Sums of squares for a spin-½ chain with XXZ, ZXX, X and Z terms

Each site n ∈ ℤ has a spin ½, with Pauli matrices Xₙ, Yₙ, Zₙ, and

H = Σₙ [−XₙXₙ₊₁Zₙ₊₂ − ZₙXₙ₊₁Xₙ₊₂ + 0.5 Xₙ − 2 Zₙ].

Bound the ground-state energy per site, e, by writing H as a constant plus squares.

Bounds are rounded outwards (lower ones down, upper ones up), but values after ≈ are rounded to the nearest. Gaps come from the printed numbers.

Term by term, e ≥ −4.5. Anticommuting terms do better, with a term shared among its translates where that helps: (−0.5X₁X₂Z₃ − 0.5X₂X₃Z₄ − 2Z₂)² = 4.5 and (−(1/3)Z₁X₂X₃ − (1/3)Z₂X₃X₄ − (1/3)Z₃X₄X₅)² = 1/3, which leaves 0.5X₁, so e ≥ −√4.5 − 0.5 − √(1/3) ≥ −3.199.

A square A†A has a nonnegative mean, and a Pauli string's lies in [−1, 1]. Write ≃ for equality once summed over translates.
A = 3 + 2X₁ − 2Z₁ has A†A = 17 + 12X₁ − 12Z₁.
B = 4 − 3Z₂ − 2X₁X₂Z₃ − 2X₂X₃Z₄ has B†B = 33 − 24Z₂ − 16X₁X₂Z₃ − 16X₂X₃Z₄ ≃ 33 − 24Z₁ − 32X₁X₂Z₃.
C = 4 − 3Z₃ − 2Z₁X₂X₃ − 2Z₂X₃X₄ has C†C = 33 − 24Z₃ − 16Z₁X₂X₃ − 16Z₂X₃X₄ ≃ 33 − 24Z₁ − 32Z₁X₂X₃.
The summand of H is then ≃ (1/24) A†A + (1/32) B†B + (1/32) C†C − 133/48, so e ≥ −133/48 ≈ −2.7708.

A better choice:
D = 10 + 6X₃ − 3Z₃ − 4Z₂Z₃ − 3X₁X₂Z₃ has D†D = 170 + 24Z₂ + 120X₃ − 60Z₃ + 18X₁X₂ − 80Z₂Z₃ − 60X₁X₂Z₃ ≃ 170 + 120X₁ − 36Z₁ + 18X₁X₂ − 80Z₁Z₂ − 60X₁X₂Z₃.
E = 10 − 5Z₂ − 3Z₃ − X₂X₃ − 3X₁X₂Z₃ − 4X₂X₃Z₄ − Z₂X₃X₄ has E†E = 161 − 100Z₂ − 60Z₃ + 8Z₄ + 18X₁X₂ − 20X₂X₃ + 30Z₂Z₃ + 10X₃X₄ + 8Y₂Y₄ − 60X₁X₂Z₃ − 80X₂X₃Z₄ − 20Z₂X₃X₄ + 6X₁Y₂Y₃X₄ ≃ 161 − 152Z₁ + 8X₁X₂ + 30Z₁Z₂ + 8Y₁Y₃ − 140X₁X₂Z₃ − 20Z₁X₂X₃ + 6X₁Y₂Y₃X₄.
F = 10 − 3Z₂ − 5Z₃ − 2X₁X₂ + X₁X₂Z₃ − 5Z₁X₂X₃ − 4Z₂X₃X₄ has F†F = 180 − 60Z₂ − 104Z₃ − 50X₁X₂ + 30Z₂Z₃ + 24X₃X₄ − 10Y₁Y₃ + 40X₁X₂Z₃ − 100Z₁X₂X₃ − 80Z₂X₃X₄ − 8X₁Y₂Y₃X₄ ≃ 180 − 164Z₁ − 26X₁X₂ + 30Z₁Z₂ − 10Y₁Y₃ + 40X₁X₂Z₃ − 180Z₁X₂X₃ − 8X₁Y₂Y₃X₄.
The summand of H is then ≃ 0.00417 D†D + 0.00673 E†E + 0.00481 F†F − 2.65823 − 0.0004 X₁ − 0.03808 Z₁ − 0.00384 X₁X₂ − 0.0126 Z₁Z₂ − 0.00574 Y₁Y₃ + 0.0004 Z₁X₂X₃ − 0.0019 X₁Y₂Y₃X₄, so e ≥ −2.72119, after subtracting the sizes of the leftover strings.

Matrix-product states of bond dimension χ give e ≤ −2.545 (χ = 2), −2.57799 (χ = 4) and −2.57801 (χ = 8 to 32). From its unrounded means, the best has ⟨D†D⟩ = 7.0, ⟨E†E⟩ = 7.6 and ⟨F†F⟩ = 8.2. With their weights these contribute 0.029 + 0.051 + 0.039 = 0.119 to its excess of about 0.143 over −2.72119, and the leftover strings the rest. The best product state found has −2.48713, which puts the correlation energy at about 0.09088. Gaps to −2.57801 below are fractions of that.

A semidefinite program finds the best squares built from all strings, of limited length, in a window of sites, with leftover terms of H bounded by their size:

most factors | most sites spanned | window | strings | e ≥ | gap | time
1 | 1 | 4 | 13 | −4.062 | 16× | 0.02 s
1 | 1 | 12 | 37 | −4.062 | 16× | 0.03 s
2 | 2 | 4 | 40 | −2.629 | 56% | 0.04 s
2 | 2 | 10 | 112 | −2.594 | 18% | 0.5 s
2 | 3 | 6 | 100 | −2.5815 | 3.8% | 0.3 s
3 | 3 | 4 | 112 | −2.629 | 56% | 0.2 s
3 | 3 | 6 | 208 | −2.57899 | 1.1% | 3 s
2 | 3 | 10 | 184 | −2.5800 | 2.2% | 2 s

So −2.57899 ≤ e ≤ −2.57801. The lower bound comes from the row (3, 3, 6), by a separate certificate that is not printed. The row (2, 3, 6) falls from −2.5815 to −2.5830 when the squares may not use Yₙ anywhere, −2.5827 without Xₙ, −2.5826 without Zₙ, −2.5825 without YₙXₙ₊₁, −2.5825 without XₙYₙ₊₁, −2.5824 without XₙXₙ₊₁, −2.5822 without XₙZₙ₊₁ and −2.5822 without ZₙXₙ₊₁. Other strings, which it uses no more than these, were not tested.

uncertified mean | best row's optimum | trial state
XₙXₙ₊₁Zₙ₊₂ | 0.380 | 0.378
ZₙXₙ₊₁Xₙ₊₂ | 0.380 | 0.378
Xₙ | −0.563 | −0.561
Zₙ | 0.769 | 0.770
XₙXₙ₊₁ | 0.415 | 0.414
ZₙZₙ₊₁ | 0.657 | 0.659
YₙYₙ₊₂ | 0.093 | 0.092
XₙYₙ₊₁Yₙ₊₂Xₙ₊₃ | 0.070 | 0.071